Raising a lower bound with T1 and T2 operators, a few at a time: 5 electrons in 4 orbitals of OF at 1.14 Å

OF, with its nuclei 1.14 Å apart along z. We keep 5 electrons in 4 atom-centred combinations of ROHF/cc-pVTZ orbitals of the doublet, and freeze the other 12. They are 1 = sp(O→F), 2 = sp(F→O), 3 = p(O), 4 = p(F).

Let a_p and b_p remove an up and a down electron from orbital p, and E_pq = a_p†a_q + b_p†b_q. Then H = Σ h_pq E_pq + ½ Σ (pq|rs) (E_pq E_rs − δ_qr E_ps) is defined by these rounded integrals, with h_pq = h_qp and (pq|rs) = (qp|rs) = (rs|pq). Any others are set to zero. That can drop small repulsion integrals. With that and the rounding, this H is only a model of the active space. Energies are in millihartree.
h11 = −3320, h22 = −4105, h33 = −2827, h44 = −3491, h12 = −814, h34 = −179
(11|11) = 1030, (11|22) = 657, (11|33) = 812, (11|44) = 504, (22|22) = 1215, (22|33) = 496, (22|44) = 917, (33|33) = 843, (33|44) = 415, (44|44) = 930
(12|12) = 24, (13|13) = 70, (14|14) = 5, (23|23) = 3, (24|24) = 87, (34|34) = 4
(11|12) = 50, (11|34) = 8, (22|12) = 40, (22|34) = 10, (33|12) = 15, (33|34) = −4, (44|12) = 9
(12|34) = 7, (13|14) = 10, (13|23) = 4, (13|24) = 19, (14|23) = 3, (14|24) = 6, (23|24) = 9

E₀ is the lowest energy of this finite-basis H for 5 electrons with total spin 1/2. ⟨H⟩ is linear in the moments γ_pq = ⟨E_pq⟩ and Γ(pq|rs) = ⟨E_pq E_rs⟩ − δ_qr γ_ps, the spin-free one- and two-electron reduced density matrices (RDMs). As H is real, we can take the state to be real, with γ_pq = γ_qp and Γ(pq|rs) = Γ(rs|pq) = Γ(qp|sr). Minimizing ⟨H⟩ over all values of the moments that meet a chosen set of necessary conditions is a semidefinite program, and gives a lower bound (the variational 2-RDM method, or bootstrap).

Our operators are the excitations E_pq, the triplet excitations M_pq = √6 b_p†a_q, the singlet pairs S_pq = b_q a_p + b_p a_q, the triplet pairs T_pq = √6 a_q a_p, the hole pairs S† and T†, and c_p = √2 a_p and c†. The square roots only clear fractions. Averaging a state over all directions of its spin leaves γ and Γ unchanged, so we always do so, for trial states too. Then γ and Γ determine the averages of our operators' products, through ⟨a_p†a_q⟩ = γ_pq/2, ⟨a_p†b_r†b_s a_q⟩ = [2Γ(pq|rs) + Γ(ps|rq)]/6 and ⟨a_p†a_r†a_s a_q⟩ = [Γ(pq|rs) − Γ(ps|rq)]/6, and the same with a and b exchanged.

The N-representability conditions that we impose are:
- Sum rules, two for the number of electrons and one for the total spin: Σ γ_pp = 5, Σ_r Γ(pq|rr) = 4γ_pq and Σ Γ(pq|qp) = −4.
- The square O†O has ⟨O†O⟩ ≥ 0 for every real combination O of the operators in a chosen basis, so that their moment matrix ⟨A†B⟩ is positive semidefinite. It has a block for each type of operator, and the constant 1 counts as type E. Complete blocks give the P (S, T), Q (S†, T†) and G (E, M) conditions.

For a cubic operator O, the three-body terms cancel in the anticommutator {O†, O} = O†O + OO†, which we take as its square. So ⟨{O†, O}⟩ ≥ 0 is one more condition on the same moments (Erdahl). Cubic operators in the basis get blocks of their own, with entries ⟨{A†, B}⟩. The blocks Ec and Ma hold the products E_pq c_r (spin 1/2) and M_pq a_r (spin 3/2), and if complete they give the T2 condition. Sc and Ta hold S_pq c_r (spin 1/2) and T_pq a_r (spin 3/2), and give T1. Not all are independent, as S_pq c_r + S_qr c_p + S_rp c_q = 0. As in the T2′ condition, block Ec can also take linear operators L′ and L″, through ⟨(O + L′)†(O + L′) + (O + L″)(O + L″)†⟩ ≥ 0. We still write this as ⟨{O†, O}⟩, counting L′ and L″ among O's terms and marking them, as in c1′ and c1″.

This H is small enough to diagonalize, so we do that first. To make a trial state, we take the main kets of the exact lowest state, and optimize and round their amplitudes. This trial state, which we don't normalize, gives an upper bound. In its kets, pq creates the singlet pair a_p†b_q† + a_q†b_p†, pp creates a_p†b_p†, and a lone p creates a_p†.
ψ = 200|12 44 3⟩ + 196|22 44 3⟩ + 144|11 44 3⟩ − 109|22 33 4⟩ − 80|12 33 4⟩ − 43|11 33 4⟩ + 8|13 44 2⟩ − 6|11 22 3⟩ + 4|11 22 4⟩ − |24 33 1⟩
Its energy is U ≈ −12139.324, and its correlation energy, counted from the determinant of its most occupied natural orbitals, is 30. The orbitals hold 0.83, 1.17, 1.16 and 1.84 electrons. By the gap we mean U minus the lower bound, and by a gain or loss a rise or fall of the lower bound. We also use E₀ to judge our progress and decide when to stop.

We start with every linear and quadratic operator in the basis. The bound is then −12141.022.

At each step we look for single operators or small groups that would rule out the current minimizer, and shortlist them, mainly by cheap estimates that use ψ. We try each candidate by solving again, and keep the one that raises the bound most per operator. Those that we show or work through are picked afterwards: the winner, and a sample that favours large gains and violations. Choices are made before rounding, and ties or very near ties are broken arbitrarily. Gains, losses and computed bounds follow from the rounded gaps, so a very small gain or loss shows as zero. Moments, matrix entries, weights and other diagnostics are each rounded from unrounded values, so they can disagree in the last digits, or show as zero when small. Numbers are computed in floating point unless they are called proved. Proved bounds are rounded outwards, and the windows between them come from the printed numbers, as do percentages. By the minimizer we mean the optimal moments, taken near their analytic centre if they aren't unique.

The dual solution is a certificate: it writes ⟨H⟩ as the bound plus nonnegative terms, such as weighted squares. A term's slack is its value in ψ, so the slacks add up to the gap and show where the bound, or ψ, falls short. In a tight certificate, an operator's square can therefore have a large weight only if the operator nearly annihilates ψ. A certificate's split into squares isn't unique, so squares that we quote in different places can come from different splits. If a square averages to −v at the minimizer, forcing it up to zero should raise the bound by about kv²/2, where k is its stiffness. A new operator often gains more than that, since it allows other squares too. One extra solve gives the stiffness of every square: 1/k = gᵀ(∇²Φ)⁻¹g, where g is the gradient of that average with respect to the independent moments, and Φ = −μ Σ log det is the interior-point solver's barrier, summed over the blocks and scalar inequalities, at the central path's point with μ = gap/200.

Step 1. The gap is 1.698. We try 22 candidates, and show 7.
Terms with most slack, taking at most one from each block: the square of T12† + 0.05 T34† with weight 306 has 0.35; the square of S23† + 0.66 S13† − 0.62 S14† + 0.07 S24† with weight 54 has 0.33.
(a) The minimizer has Γ(13|31) = −0.525 (−0.493 in ψ; coefficient 70 in ⟨H⟩, counting every term with this moment). For A = S23c1 and B = S12c3,
⟨{A†, A}⟩ = 4 − 2γ11 − 2γ22 − 2γ33 + Γ(11|22) + Γ(11|33) + 2Γ(22|33) + 2Γ(23|32) = 0.6757
⟨{A†, B}⟩ = −2 + γ11 + γ22 + γ33 − Γ(11|22) − Γ(12|21) + Γ(13|31) − Γ(22|33) − Γ(23|32) = −1.2272, ⟨{B†, B}⟩ = 4 − 2γ11 − 2γ22 − 2γ33 + 2Γ(11|22) + Γ(11|33) + 2Γ(12|21) + Γ(22|33) = 2.215
So O = A + 0.55B has ⟨{O†, O}⟩ = −0.0042, against 0.0018 in ψ.
Adding S12c3 and S23c1 would give the enlarged matrix the lowest eigenvalue −0.0031, whose eigenvector's square has stiffness 80000, which suggests a gain of 0.38. They gain 0.354, though neither helps alone.
(b) The minimizer has Γ(13|31) = −0.525 (−0.493 in ψ; coefficient 70 in ⟨H⟩). For A = E31c2 and B = E32c1,
⟨{A†, A}⟩ = 2γ33 + Γ(11|22) + 2Γ(13|31) − Γ(22|33) = 0.437
⟨{A†, B}⟩ = −γ33 + Γ(12|21) − Γ(13|31) − Γ(23|32) = 0.552, ⟨{B†, B}⟩ = 2γ33 + Γ(11|22) − Γ(11|33) + 2Γ(23|32) = 0.676
So O = A − 0.8B has ⟨{O†, O}⟩ = −0.014, against 0.0090 in ψ.
Adding E31c2 and E32c1 would give eigenvalue −0.0082 and stiffness 16000, so we expect 0.54. They gain 0.532, though neither helps alone.
Gains from other candidates: M11a2 and M32a3 → 0.159; M21a2 and M31a3 → 0.287; S13c2 and S23c1 → 0.354; S33c1 and S33c2 → 0.001; T12a3 and T12a4 → 0.077.
We keep E31c2 and E32c1. To see why E31c2 and E32c1 go together, note that E31c2|12 44 3⟩ = E32c1|12 44 3⟩ and E31c2|13 44 2⟩ = −2 E32c1|12 44 3⟩. In ψ, |12 44 3⟩ and |13 44 2⟩ have amplitudes 200 and 8, so they cancel in E31c2 − 0.92 E32c1. Its square averages to 0.0035 in ψ, against 0.50 for E31c2 alone. The new certificate has E32c1 in the square of E31c2 − 0.83 E32c1, with weight 52.

Step 2. The gap is 1.166. We try 22 candidates, and show 8.
Terms with most slack: the square of E31c2 − 0.83 E32c1 with weight 52 has 0.29; the square of T12† + 0.06 T34† with weight 238 has 0.27.
The minimizer has Γ(23|32) = −0.646 (−0.668 in ψ; coefficient 3 in ⟨H⟩). For A = M22a3 and B = M11a3,
⟨{A†, A}⟩ = 3γ22 − 3Γ(22|22) − Γ(22|33) − 2Γ(23|32) = 1.5530
⟨{A†, B}⟩ = −Γ(11|22) − 2Γ(12|21) = −1.6527, ⟨{B†, B}⟩ = 3γ11 − 3Γ(11|11) − Γ(11|33) − 2Γ(13|31) = 1.7525
So O = A + 0.94B has ⟨{O†, O}⟩ = −0.0056, against 0.0015 in ψ.
Adding M11a3 and M22a3 would give eigenvalue −0.0029 and stiffness 26000, so we expect 0.11. They gain 0.153, though neither helps alone.
Other candidates:
add | lowest eigenvector of the enlarged matrix | eigenvalue −v | eigenvector's square in ψ | k | kv²/2 | gain
E13c2 | 0.8 E31c2 − 0.6 E32c1 + 0.016 E13c2 | −0.00035 | 0.0034 | 540000 | 0.033 | 0.028
E14c1 | 0.8 E31c2 − 0.6 E32c1 + 0.016 E14c1 | −0.00037 | 0.0032 | 640000 | 0.044 | 0.030
E14c2 | 0.8 E31c2 − 0.6 E32c1 + 0.016 E14c2 | −0.00040 | 0.0032 | 580000 | 0.046 | 0.033
E24c1 | 0.8 E31c2 − 0.6 E32c1 − 0.013 E24c1 | −0.00019 | 0.0033 | 970000 | 0.018 | 0.016
E24c2 | 0.8 E31c2 − 0.6 E32c1 − 0.014 E24c2 | −0.00033 | 0.0032 | 720000 | 0.039 | 0.027
E32c2 | 0.8 E31c2 − 0.6 E32c1 + 0.03 E32c2 | −0.00032 | 0.0034 | 880000 | 0.045 | 0.027
E41c2, E42c1 | 0.6 E31c2 − 0.5 E32c1 − 0.4 E41c2 + 0.4 E42c1 | −0.0043 | 0.0020 | 16000 | 0.15 | 0.191
We keep E41c2 and E42c1. Note that (E42c1)†|12 44 3⟩ = (E41c2)†|12 44 3⟩ and (E42c1)†|13 44 2⟩ = −(E41c2)†|12 44 3⟩. In ψ, |12 44 3⟩ and |13 44 2⟩ have amplitudes 200 and 8, so they cancel in the adjoint of E42c1 − 0.96 E41c2. Its square averages to 0.0061 in ψ, against 0.55 for E42c1 alone. The new certificate has E41c2 in the square of E31c2 − 0.84 E32c1 − 0.4 E41c2 + 0.39 E42c1, with weight 45, and its cross terms with E41c2 supply −102 of the coefficient −358 of γ34 in ⟨H⟩.

Step 3. The gap is 0.975. We try 22 candidates, and show 5.
Slack in each block or other part of the certificate, leaving out any that rounds to zero: E 0.25, M 0.11, S 0.05, S† 0.10, T† 0.29, Ec 0.18.
The minimizer has Γ(23|32) = −0.649 (−0.668 in ψ; coefficient 3 in ⟨H⟩). For A = M22a3 and B = M11a3,
⟨{A†, A}⟩ = 3γ22 − 3Γ(22|22) − Γ(22|33) − 2Γ(23|32) = 1.5593
⟨{A†, B}⟩ = −Γ(11|22) − 2Γ(12|21) = −1.6517, ⟨{B†, B}⟩ = 3γ11 − 3Γ(11|11) − Γ(11|33) − 2Γ(13|31) = 1.7470
So O = A + 0.94B has ⟨{O†, O}⟩ = −0.0022, against 0.0015 in ψ.
Adding M11a3 and M22a3 would give eigenvalue −0.0013 and stiffness 46000, so we expect 0.039. They gain 0.062, though neither helps alone.
Gains from other candidates: E31c1 and E32c2 → 0.096; E32c2 → 0.009; E32c2 and E41c1 → 0.093; E41c1 → 0.021.
We keep E31c1 and E32c2.

Step 4. The gap is 0.879. We try 22 candidates, and show 5.
Gains from some candidates: E13c1, E24c2 and E33c4 → 0.083; E14c1 → 0.012; E14c2 → 0.010; E24c2 → 0.006; M11a3, M22a3 and M41a2 → 0.106.
A larger group can help where its members can't. So when progress is slow, we may also add many of a block's operators at once, and repeatedly drop those that the certificate needs least. Of the groups along the way that are small enough for one step (never over 14) and keep over 15% of the gain that the pruning starts with, we take the one that gains most per operator. Blocks that are hardly violated or lack fewer than four operators are left out. A dash means that the operators added gain too little to be worth pruning, or that pruning left no such group. In block Ec the pruning starts from only 64 of the missing operators.
block | lowest eigenvalue if complete | missing operators | gain from all | group left by pruning | its gain | per operator
Ec | −0.0053 | 66 | 0.869 | E11c1, E21c2, E22c1, E22c2, E31c3, E33c2, E34c1, E41c4, E44c1, E44c2, c1′, c2′ | 0.546 | 0.046
Ma | −0.0026 | 24 | 0.492 | M11a2, M21a2, M31a3, M31a4, M32a3, M41a3, M42a3, M42a4 | 0.218 | 0.027
Sc | −0.0061 | 24 | 0.302 | S11c2, S33c2, S34c1, S44c1, S44c2 | 0.087 | 0.017
We keep E11c1, E21c2, E22c1, E22c2, E31c3, E33c2, E34c1, E41c4, E44c1, E44c2, c1′ and c2′.

Step 5. The gap is 0.333. We try 27 candidates, and show 8.
Terms with most slack: the square of E22 − 0.68 E21 + 0.68 E44 − 1.85 + … with weight 251 has 0.14; the square of c1′ − 0.37 E33c2 − 0.29 E22c1 + 0.28 c2′ + … with weight 527 has 0.07.
add | eigenvector | −v | in ψ | k | kv²/2 | gain
E12c2 | 0.8 c1′ − 0.3 E33c2 + 0.3 c2′ + 0.05 E12c2 + … | −0.000054 | 0.000072 | 13000000 | 0.019 | 0.025
E12c2, E24c4 | 0.9 c1′ − 0.3 E33c2 − 0.2 E44c2 − 0.2 E22c1 + … | −0.00011 | 0.00010 | 3500000 | 0.021 | 0.040
E12c2, E33c1, E34c2 | 0.5 E12c2 + 0.4 c1′ − 0.4 E34c2 + 0.3 E33c1 + … | −0.0014 | 0.00051 | 45000 | 0.044 | 0.056
E12c2, E34c2, E43c2 | 0.5 E12c2 + 0.5 c1′ − 0.4 E34c2 + 0.3 E21c2 + … | −0.0013 | 0.00032 | 45000 | 0.038 | 0.051
E24c1 | 0.6 E31c2 − 0.6 E32c1 − 0.4 E41c2 + 0.003 E24c1 + … | −0.000010 | 0.0011 | 1500000 | <0.001 | 0.000
E42c2 | 0.7 E31c2 − 0.6 E32c1 + 0.4 E42c1 + 0.1 E42c2 + … | −0.000077 | 0.0010 | 820000 | 0.002 | 0.003
E43c2 | 0.8 c1′ − 0.3 E33c2 + 0.3 c2′ + 0.03 E43c2 + … | −0.0000062 | 0.00010 | 22000000 | <0.001 | 0.001
c2″ | 0.8 c1′ − 0.3 E33c2 + 0.3 c2′ + 0.2 c2″ + … | −0.0000062 | 0.000071 | 44000000 | 0.001 | 0.002
We keep E12c2, which takes two electrons from sp(F→O) and puts one into sp(O→F).

Step 6. The gap is 0.308. We try 23 candidates, and show 7.
add | eigenvector | −v | in ψ | k | kv²/2 | gain
E12c1, E34c2, E43c2 | 0.5 E12c2 − 0.4 E34c2 + 0.4 c1′ + 0.3 E21c2 + … | −0.0014 | 0.00030 | 28000 | 0.027 | 0.035
E14c4 | 0.9 c1′ − 0.3 E33c2 − 0.2 E22c1 + 0.009 E14c4 + … | −0.000031 | 0.000063 | 8100000 | 0.004 | 0.011
E24c4 | 0.9 c1′ − 0.3 E33c2 − 0.2 E22c1 − 0.012 E24c4 + … | −0.000045 | 0.000076 | 5500000 | 0.006 | 0.015
E34c2 | 0.7 c1′ + 0.4 E34c1 − 0.3 E33c2 − 0.3 E34c2 + … | −0.00033 | 0.00039 | 79000 | 0.004 | 0.018
E34c2, E43c2 | 0.5 E12c2 − 0.4 E34c2 + 0.4 c1′ − 0.3 c2′ + … | −0.0012 | 0.00034 | 41000 | 0.030 | 0.026
E42c2 | 0.7 E31c2 − 0.6 E32c1 + 0.3 E42c1 + 0.2 E42c2 + … | −0.00010 | 0.0011 | 900000 | 0.005 | 0.005
E43c1 | 0.8 c1′ − 0.4 E33c2 + 0.3 c2′ − 0.03 E43c1 + … | −0.000039 | 0.00010 | 4400000 | 0.003 | 0.010
We keep E34c2, which takes two electrons from sp(F→O) and p(F) and puts one into p(O).

Step 7. The gap is 0.290. We try 30 candidates, and show 7.
Slack by part: E 0.135, M 0.002, S 0.022, S† 0.009, T† 0.010, Ec 0.112.
For A = M21a2 and B = M31a3,
⟨{A†, A}⟩ = 3γ22 − Γ(11|22) − 2Γ(12|21) − 3Γ(22|22) = 0.00080
⟨{A†, B}⟩ = −Γ(22|33) − 2Γ(23|32) = −0.061, ⟨{B†, B}⟩ = 3γ33 − Γ(11|33) − 2Γ(13|31) − 3Γ(33|33) = 2.57
So O = A + 0.02B has ⟨{O†, O}⟩ = −0.00061, against 0.0011 in ψ.
Adding M21a2 and M31a3 would give eigenvalue −0.00063 and stiffness 20000, so we expect 0.004. They gain 0.003, though neither helps alone.
Other candidates:
add | eigenvector | −v | in ψ | k | kv²/2 | gain
E11c2 | 0.7 c1′ + 0.4 c2′ − 0.3 E11c1 − 0.2 E11c2 + … | −0.000062 | 0.00017 | 1000000 | 0.002 | 0.004
E12c1 | 0.8 c1′ − 0.3 E33c2 + 0.3 c2′ − 0.1 E12c1 + … | −0.000061 | 0.00012 | 1500000 | 0.003 | 0.008
E13c3, E23c3, E43c2 | 0.5 E12c2 − 0.4 c2′ − 0.4 E34c2 − 0.3 E23c3 + … | −0.00088 | 0.00055 | 22000 | 0.009 | 0.011
E33c1 | 0.5 E12c2 − 0.4 E34c2 + 0.4 E33c1 − 0.4 c2′ + … | −0.00059 | 0.00052 | 68000 | 0.012 | 0.013
E43c2 | 0.5 E12c2 − 0.4 E34c2 − 0.4 c2′ − 0.3 E43c2 + … | −0.00057 | 0.00037 | 46000 | 0.007 | 0.008
c1″ | 0.7 c1″ + 0.4 c1′ − 0.3 c2′ + 0.3 E12c2 + … | −0.00010 | 0.00017 | 830000 | 0.004 | 0.013
We keep E33c1, which takes two electrons from sp(O→F) and p(O) and puts one into p(O). Note that (E33c1)†|22 44 3⟩ = 0.5 (E44c1)†|22 44 3⟩. So this ket of ψ is annihilated by the adjoint of E33c1 − 0.5 E44c1. Its square averages to 0.73 in ψ, against 3.0 for E33c1 alone. The new certificate has E33c1 in the square of c1′ + 0.75 E12c2 − 0.51 E34c2 + 0.47 E33c1 + …, with weight 25.

Step 8. The gap is 0.277. We try 27 candidates, and show 7.
For A = M21a2 and B = M31a3,
⟨{A†, A}⟩ = 3γ22 − Γ(11|22) − 2Γ(12|21) − 3Γ(22|22) = 0.00106
⟨{A†, B}⟩ = −Γ(22|33) − 2Γ(23|32) = −0.060, ⟨{B†, B}⟩ = 3γ33 − Γ(11|33) − 2Γ(13|31) − 3Γ(33|33) = 2.57
So O = A + 0.02B has ⟨{O†, O}⟩ = −0.00031, against 0.0011 in ψ.
Adding M21a2 and M31a3 would give eigenvalue −0.00036 and stiffness 23000, so we expect 0.001. They gain 0.001.
Other candidates:
add | eigenvector | −v | in ψ | k | kv²/2 | gain
E41c3 | 0.5 E33c2 − 0.5 c2′ + 0.4 E12c2 − 0.015 E41c3 + … | −0.000054 | 0.00034 | 2800000 | 0.004 | 0.011
E12c1 | 0.6 c1′ + 0.4 E12c2 − 0.3 E44c2 − 0.2 E12c1 + … | −0.000092 | 0.00017 | 970000 | 0.004 | 0.011
E14c1 | 0.7 E31c2 − 0.6 E32c1 − 0.3 E41c2 + 0.003 E14c1 + … | −0.0000077 | 0.0011 | 1500000 | <0.001 | 0.000
E24c4 | 0.8 c1′ − 0.4 E33c2 + 0.3 c2′ − 0.007 E24c4 + … | −0.000018 | 0.00011 | 16000000 | 0.003 | 0.007
E32c3 | 0.5 c2′ − 0.5 E12c2 + 0.4 E34c2 − 0.011 E32c3 + … | −0.00014 | 0.00030 | 1200000 | 0.012 | 0.008
E43c1 | 0.5 E12c2 − 0.4 c2′ + 0.4 E33c2 + 0.05 E43c1 + … | −0.000087 | 0.00038 | 2000000 | 0.008 | 0.009
We keep E41c3, which takes two electrons from sp(O→F) and p(O) and puts one into p(F).

Step 9. The gap is 0.266. We try 26 candidates, and show 7.
add | eigenvector | −v | in ψ | k | kv²/2 | gain
E11c2 | 0.6 c2′ + 0.4 c1′ − 0.3 E12c2 − 0.2 E11c2 + … | −0.00012 | 0.00044 | 240000 | 0.002 | 0.006
E12c1 | 0.7 c1′ + 0.3 E12c2 − 0.3 E44c2 − 0.2 E12c1 + … | −0.000089 | 0.00011 | 1200000 | 0.005 | 0.012
E14c4 | 0.7 c1′ − 0.4 E33c2 + 0.3 c2′ + 0.007 E14c4 + … | −0.000020 | 0.00017 | 8900000 | 0.002 | 0.007
E32c3, E43c1, c2″ | 0.6 c2″ + 0.4 E12c2 − 0.3 E34c2 − 0.3 E44c2 + … | −0.00035 | 0.00019 | 240000 | 0.015 | 0.031
E32c3, c2″ | 0.7 c2″ + 0.4 E12c2 + 0.3 E33c1 − 0.3 E34c2 + … | −0.00032 | 0.00019 | 280000 | 0.014 | 0.019
E32c4 | 0.5 E12c2 − 0.5 c2′ − 0.4 E34c2 − 0.024 E32c4 + … | −0.00016 | 0.00025 | 1500000 | 0.019 | 0.010
E43c1 | 0.6 E12c2 − 0.4 E34c2 − 0.4 c2′ + 0.05 E43c1 + … | −0.000054 | 0.00042 | 1400000 | 0.002 | 0.003
We keep E12c1, which takes two electrons from sp(O→F) and sp(F→O) and puts one into sp(O→F).

In tables, O combines the new operators, and perhaps some already in the basis, so that its square has a negative average at the minimizer.

Steps 10 to 17, showing only what we keep:
step | gap | add | O | ⟨{O†, O}⟩ | in ψ | gain
10 | 0.254 | E32c4 | (no short one found with round coefficients and a sizeable violation) | – | – | 0.010
11 | 0.244 | E11c2, E23c3, E24c4 | (no short one found with round coefficients and a sizeable violation) | – | – | 0.038
12 | 0.206 | E42c3 | (no short one found with round coefficients and a sizeable violation) | – | – | 0.027
13 | 0.179 | E23c4, E24c3 | (no short one found with round coefficients and a sizeable violation) | – | – | 0.040
14 | 0.139 | E14c4 | (no short one found with round coefficients and a sizeable violation) | – | – | 0.006
15 | 0.133 | E43c1 | (no short one found with round coefficients and a sizeable violation) | – | – | 0.006
16 | 0.127 | E31c4 | (no short one found with round coefficients and a sizeable violation) | – | – | 0.009
17 | 0.118 | E42c4 | (no short one found with round coefficients and a sizeable violation) | – | – | 0.045

With 34 operators added, the bound is −12139.397 and the gap is 0.073. We stop here, because little is left to gain in this way.

To judge what completing one block would gain, we can add up kv²/2 over the negative eigenvectors that it would have at the last minimizer:
block | lowest eigenvalue | Σ kv²/2 | gain
Ec | −0.0010 | 0.094 | 0.063
Ma | −0.000057 | 0.001 | 0.001
Sc | −0.00048 | 0.009 | 0.012
Ta | 0.0006 | 0 | 0.000
Completing every cubic block would leave a gap of 0.010.

To see which of the first 16 choices still matter, we take each out of the final basis in turn:
operators | gain when added | loss if removed now
E31c2, E32c1 | 0.532 | 0.000
E41c2, E42c1 | 0.191 | 0.000
E31c1, E32c2 | 0.096 | 0.000
E11c1, E21c2, E22c1, E22c2, E31c3, E33c2, E34c1, E41c4, E44c1, E44c2, c1′, c2′ | 0.546 | 0.806
E12c2 | 0.025 | 0.091
E34c2 | 0.018 | 0.053
E33c1 | 0.013 | 0.041
E41c3 | 0.011 | 0.052
E12c1 | 0.012 | 0.042
E32c4 | 0.010 | 0.020
E11c2, E23c3, E24c4 | 0.038 | 0.095
E42c3 | 0.027 | 0.059
E23c4, E24c3 | 0.040 | 0.031
E14c4 | 0.006 | 0.011
E43c1 | 0.006 | 0.050
E31c4 | 0.009 | 0.048

The sum-of-squares certificate for the conditions that we chose, rounded to rational numbers and verified in exact arithmetic, proves E₀ ≥ −12139.397. These are some of its main squares:
weight | operator | slack
110 | E22 − 0.69 E21 + 0.48 E44 − 1.5 + … | 0.040
52 | T24† + 0.61 T23† + 0.31 T13† + 0.23 T14† | <0.0001
554 | c1′ + 0.26 c2′ − 0.26 E44c2 − 0.24 E44c1 + … | 0.011
137 | E11c1 − 0.73 E22c2 − 0.55 E12c2 + 0.43 E34c2 + … | 0.006
25 | c2′ − 0.9 E33c1 + 0.83 E42c4 + 0.78 E12c1 + … | 0.003
2.5 | E22c2 + 0.97 E12c1 + 0.92 E42c4 + 0.91 E44c2 + … | 0.0003
Note that E42c4|22 44 3⟩ = −0.5 E44c2|22 44 3⟩. So this ket of ψ is annihilated by E42c4 + 0.5 E44c2. Its square averages to 0.24 in ψ, against 2.0 for E42c4 alone.

With the trial state, we have proved −12139.397 ≤ E₀ ≤ −12139.323, a window of 0.074, or 0.25% of ψ's correlation energy. Our earlier diagonalization gave E₀ ≈ −12139.333, so the lower bound is off by 0.064 and the upper by 0.010.